A moment bootstrap for the t–J model on the chain of linked pentagons at n = 3/5

Spin-½ electrons move on an infinite one-dimensional lattice with sites A, B, C, D and E in each cell, and the operators c are projected so that no site is doubly occupied. Each cell's bonds, with the far end's cell offset in brackets, are of four types:
  α (in pentagons): A–B, C–D
  β (in pentagons): A–E, D–E
  γ (in pentagons): B–C
  δ (links): D–A(1)
Coordination numbers are 3 for A and D, and 2 for B, C and E.

  H = Σ_bonds [−t T_ij + J(S_i·S_j − (1/4) n_i n_j)],

with T_ij = Σ_σ (c†_iσ c_jσ + h.c.), n_i = n_i↑ + n_i↓ and S_i the spin at i. Here t = 1 and J = 1.5. There are n = 3/5 electrons per site, or 3 per cell, and e is the ground-state energy per site. Which families of operators raise the lower bound on e most?

Bounds on e are rounded outwards (lower ones down, upper ones up). Gaps and percentages come from the rounded bounds.

For any operators O_a, the matrix ⟨O_a† O_b⟩ is positive semidefinite. The expectation values (moments) of a ground state averaged over the symmetries of H obey this. So the least energy of all symmetric moments that do, and that have the given density, is a lower bound, which a sum of squares certifies. Sites are named by position, so B1 is site B of cell 1. The equations of motion
  [c↑(A1), H] = −[c↑(D0) + c↑(B1) + c↑(E1)] − 0.375 [n(D0) + n(B1) + n(E1)] c↑(A1) + 0.75([S(D0) + S(B1) + S(E1)]·σ c(A1))↑ + 0.5 n(A1) [c↑(D0) + c↑(B1) + c↑(E1)] − (S(A1)·σ [c(D0) + c(B1) + c(E1)])↑,
  [c↑(B0), H] = −[c↑(A0) + c↑(C0)] − 0.375 [n(A0) + n(C0)] c↑(B0) + 0.75([S(A0) + S(C0)]·σ c(B0))↑ + 0.5 n(B0) [c↑(A0) + c↑(C0)] − (S(B0)·σ [c(A0) + c(C0)])↑,
  [c↑(E0), H] = −[c↑(A0) + c↑(D0)] − 0.375 [n(A0) + n(D0)] c↑(E0) + 0.75([S(A0) + S(D0)]·σ c(E0))↑ + 0.5 n(E0) [c↑(A0) + c↑(D0)] − (S(E0)·σ [c(A0) + c(D0)])↑
suggest which O to try, with σ the Pauli matrices.

Positive density matrices on single bonds, kept throughout, give e ≥ −1.3278. At that optimum the amplitudes g = ⟨c†_i↑ c_j↑⟩ around site A have Σg² = 0.197² + 0.178² + 0.162² ≈ 0.097, within Pauli's limit ⟨n↑⟩(1 − ⟨n↑⟩) = 0.338 × 0.662 ≈ 0.224. Operators are taken from windows: those of radius 0 to 4, counted in bonds, around the site A0 hold 1, 4, 8, 11 and 14 sites. Taking as O every c_i and c†_i in the largest window gives −1.3128. That optimum has Σg² = 0.177² + 0.183² + 0.158² ≈ 0.090. The site is empty, spin up or spin down with probabilities 0.316, 0.342 and 0.342, and Cauchy–Schwarz limits Σg² to 0.316 × 0.342 ≈ 0.108. With windows of radius 0, 1, 2, 3 and 4 this bound is −1.3278, −1.3278, −1.3146, −1.3132 and −1.3128.

Upper bounds come from trial states. Uncorrelated sites, filled at random, have energy −0.162. A Fermi sea with one fixed spin direction on each site in a quadrupled cell (hardly any net spin, densities that differ by up to 0.61 on equivalent sites) gives e ≤ −0.7103. Matrix-product states of bond dimension 16, 40 and 100 give e ≤ −0.9769, −0.9786 and −0.9789. A gap is the distance from a lower bound to −0.9789, relative to the energy −0.162 + 0.9789 = 0.8169 gained over the uncorrelated sites.

Each round now tries every remaining family and keeps the best. One-site operators fill the window of radius 3, and the others that of radius 2, which has 8 bonds. Here a pair i, j is a bond; a triple i, j, k is any three connected sites; l is two bonds from i; ñ_i = n_i − 2/3. Adjoints and all spin components are included. The 5-site ρ is the density matrix of the sites B0 C0 D0 E0 A1 and A0 B0 C0 D0 E0. A ground state also has ⟨[H, O]⟩ = 0, which is tried for number-conserving O of low degree whose equation needs no new moments. Trials above a size limit were skipped. Each entry is the rise of the rounded lower bound, in percent of the distance 0.3339 from −1.3128 to the upper bound, and 0 stands for anything under 0.05.
family | new moments at first | round 1 | round 2 | round 3 | round 4
{n_i, S_i, c†_i c_j} | 194 | 24.2 | 0.9 | 0.3 | 0
c_i c_j | 40 | 0 | 0 | 0 | 0
ñ_i c_j | 160 | 8.1 | 2.0 | 0.6 | not tried
S_i c_j | 222 | 66.8 | 5.2 | kept | kept
S_i S_j | 55 | 0 | 0 | 0 | 0
ñ_i ñ_j | 25 | 0 | 0 | 0 | 0
c†_i c_j c_k | 1159 | 9.8 | not tried | not tried | not tried
ñ_i ñ_j c_k | 507 | 2.5 | 1.0 | 0.6 | not tried
c†_i c_l | 121 | 0 | 0 | 0 | 0
c_i c_l | 80 | 0 | 0 | 0 | 0
S_i c_l | 340 | 0 | 3.7 | 2.2 | kept
5-site ρ | 808 | 81.0 | kept | kept | kept
⟨[H, O]⟩ = 0 | 0 | no equations | 0.3 | 0.1 | 0.1
Once 5-site ρ is in, the gain from S_i c_l grows from 0% to 3.7%. Most of what S_i c_j offered in round 1 is also supplied by 5-site ρ. Most of what {n_i, S_i, c†_i c_j} offered in round 1 is also supplied by 5-site ρ.

In the ladder each row adds to those above it. The last columns are some uncertified means at one optimum. Sums and limits use their unrounded values.
added | moments | largest matrix | seconds for this solve alone | lower bound | gap | T_ij on α | T_ij on β | S_i·S_j on β | T_ij on γ | S_i·S_j on γ | Σg² | its Cauchy–Schwarz limit
bonds only | 15 | 2 | <0.1 | −1.3278 | 43% | 0.789 | 0.711 | −0.215 | 0.963 | −0.028 | 0.097 | 0.109
c_i | 47 | 14 | <0.1 | −1.3128 | 41% | 0.709 | 0.731 | −0.187 | 0.797 | −0.105 | 0.090 | 0.108
5-site ρ | 855 | 30 | 1 | −1.0425 | 7.8% | 0.475 | 0.534 | −0.136 | 0.430 | −0.190 | 0.052 | 0.114
S_i c_j | 1009 | 30 | 2 | −1.0253 | 5.7% | 0.480 | 0.479 | −0.136 | 0.525 | −0.150 | 0.046 | 0.110
S_i c_l | 1420 | 50 | 2 | −1.0180 | 4.8% | 0.485 | 0.452 | −0.147 | 0.580 | −0.122 | 0.043 | 0.110
⟨[H, O]⟩ = 0 | 1420 | 50 | 2 | −1.0176 | 4.7% | 0.484 | 0.443 | −0.152 | 0.589 | −0.125 | 0.043 | 0.110

From the bound −1.0176 after round 4, leaving out 5-site ρ costs 0.0469; c_i costs 0.0151; S_i c_j costs 0.0123; S_i c_l costs 0.0072; ⟨[H, O]⟩ = 0 costs 0.0004.

The gap 0.0387 of the best bound splits among the terms of H by the difference of their uncertified means:
term | coefficient per site | mean in the bound | in the best trial state | part of the gap
T_ij on α bonds | −0.4 | 0.48442 | 0.46286 | 0.0086
S_i·S_j on α bonds | 0.6 | −0.16633 | −0.15090 | 0.0093
n_i n_j on α bonds | −0.15 | 0.33153 | 0.31059 | 0.0031
T_ij on β bonds | −0.4 | 0.44346 | 0.36787 | 0.0302
S_i·S_j on β bonds | 0.6 | −0.15161 | −0.19646 | −0.0269
n_i n_j on β bonds | −0.15 | 0.33591 | 0.41686 | −0.0121
T_ij on γ bonds | −0.2 | 0.58875 | 0.68762 | −0.0198
S_i·S_j on γ bonds | 0.3 | −0.12503 | −0.09562 | 0.0088
n_i n_j on γ bonds | −0.075 | 0.23435 | 0.16539 | 0.0052
T_ij on δ bonds | −0.2 | 0.51048 | 0.43732 | 0.0146
S_i·S_j on δ bonds | 0.3 | −0.17315 | −0.11487 | 0.0175
n_i n_j on δ bonds | −0.075 | 0.38251 | 0.38105 | 0.0001
These approximate parts add up to 0.0386.

Result: −1.0176 ≤ e ≤ −0.9789, a gap of 4.7%. The best mean-field energy found, −0.7103, is too high by 0.2686 to 0.3073.